Temple and Schur bounds for Fe₃Mo as a sulfide-bridged cubane

Site 1 is Fe²⁺ (s = 2); sites 2, 4 are Fe³⁺ (s = 5/2); site 3 is Mo³⁺ (s = 3/2). H = Σ J Sᵢ·Sⱼ over 6 bonds (model values, cm⁻¹):
J = 300 on 2–3
J = 250 on 1–2, 1–4, 3–4
J = 200 on 1–3, 2–4
Bound E(S), the lowest energy of total spin S, and find the ground state's spin.

Bounds are rounded outwards (lower ones down, upper ones up), and the squared elements w and the terms of Schur's sum are rounded up. Errors and differences come from the printed numbers.

With S(…) summing spins, H is H₀ = 200 S₁·S₃ + 200 S₂·S₄ + 250 S(1,3)·S(2,4) plus V = 50 S₂·S₃. If S(1,3) and S(2,4) have spins a and b, H₀ has Kambe's levels ε = −25 a(a+1) − 25 b(b+1) + 125 S(S+1) − 2725. Also 50 S₂·S₃ ≥ −50×(3/2)×(5/2 + 1) = −262.5.

By Weyl, a sector's nth level is at least its nth ε − 262.5; ρ is this bound for n = 2. Its first Kambe state has ⟨H⟩ = η ≥ E, where each bond of V adds J × projection factors × the dot product of the groups it joins. V's squared elements w to other states follow from 6j symbols, and only nonzero ones are listed. Temple gives E ≥ η − Σw/(ρ − η) if η < ρ. The Schur complement gives E ≥ L if L < ρ and Σ w/(ε − 262.5 − L) ≤ η − L.

S = 1/2, 8 multiplets: (a, b) = (7/2, 4) at ε = −3525, (7/2, 3) at −3325, (5/2, 3) at −3150, (5/2, 2) at −3000, …
  η = −3525 + 50×(1/2)×(3/7)×(−35/2) = −3712.5, and ρ = −3587.5.
  To (7/2, 3) at −3325: w = 50²×45/196 < 574
  To (5/2, 3) at −3150: w = 50²×120/49 < 6123
  Temple: E ≥ −3712.5 − 6697/125 ≥ −3766.1.
  Schur: L = −3735.4 works, as 574/147.9 + 6123/322.9 ≤ 3.89 + 18.97 = 22.86 ≤ 22.9.

S = 3/2, 14 multiplets: (a, b) = (7/2, 5) at ε = −3400, (7/2, 4) at −3150, (5/2, 4) at −2975, (7/2, 3) at −2950, …
  η = −3400 + 50×(1/2)×(3/7)×(−21) = −3625, and ρ = −3412.5.
  To (7/2, 4) at −3150: w = 50²×33/112 < 736.7
  To (5/2, 4) at −2975: w = 50²×55/42 < 3274
  Temple: E ≥ −3625 − 4010.7/212.5 ≥ −3643.9.
  Schur: L = −3636.5 works, as 736.7/224 + 3274/399 ≤ 3.29 + 8.21 = 11.5 ≤ 11.5.

Diagonalization certifies −3727.5178 ≤ E(1/2) ≤ −3727.5177. Errors from that upper end, relative to η − E ≈ −3712.5 + 3727.5177 = 15.0177, with Schur and Ritz keeping the lowest Kambe states exactly:
  Weyl: ≥ −3787.5 (399%)
  Temple: ≥ −3766.1 (257%)
  1 state: ≥ −3735.4 (52%), ≤ −3712.5 (100%)
  2 states: ≥ −3733.2 (38%), ≤ −3714.8 (85%)
  3 states: ≥ −3727.80 (1.9%), ≤ −3726.88 (4.2%)
  5 states: ≥ −3727.5248 (0.047%), ≤ −3727.501 (0.11%)
Second-order perturbation theory, −3712.5 − 574/200 − 6123/375 ≈ −3731.7, is too low by 28% of η − E.

For other spins Weyl gives E(5/2) ≥ −3037.5 from (7/2, 5), E(7/2) ≥ −2162.5 from (7/2, 5), E(9/2) ≥ −1037.5 from (7/2, 5), and no less for the rest. So S = 1/2 is lowest, by between −3636.5 + 3727.5177 = 91.0177 and −3625 + 3727.5178 = 102.5178 cm⁻¹.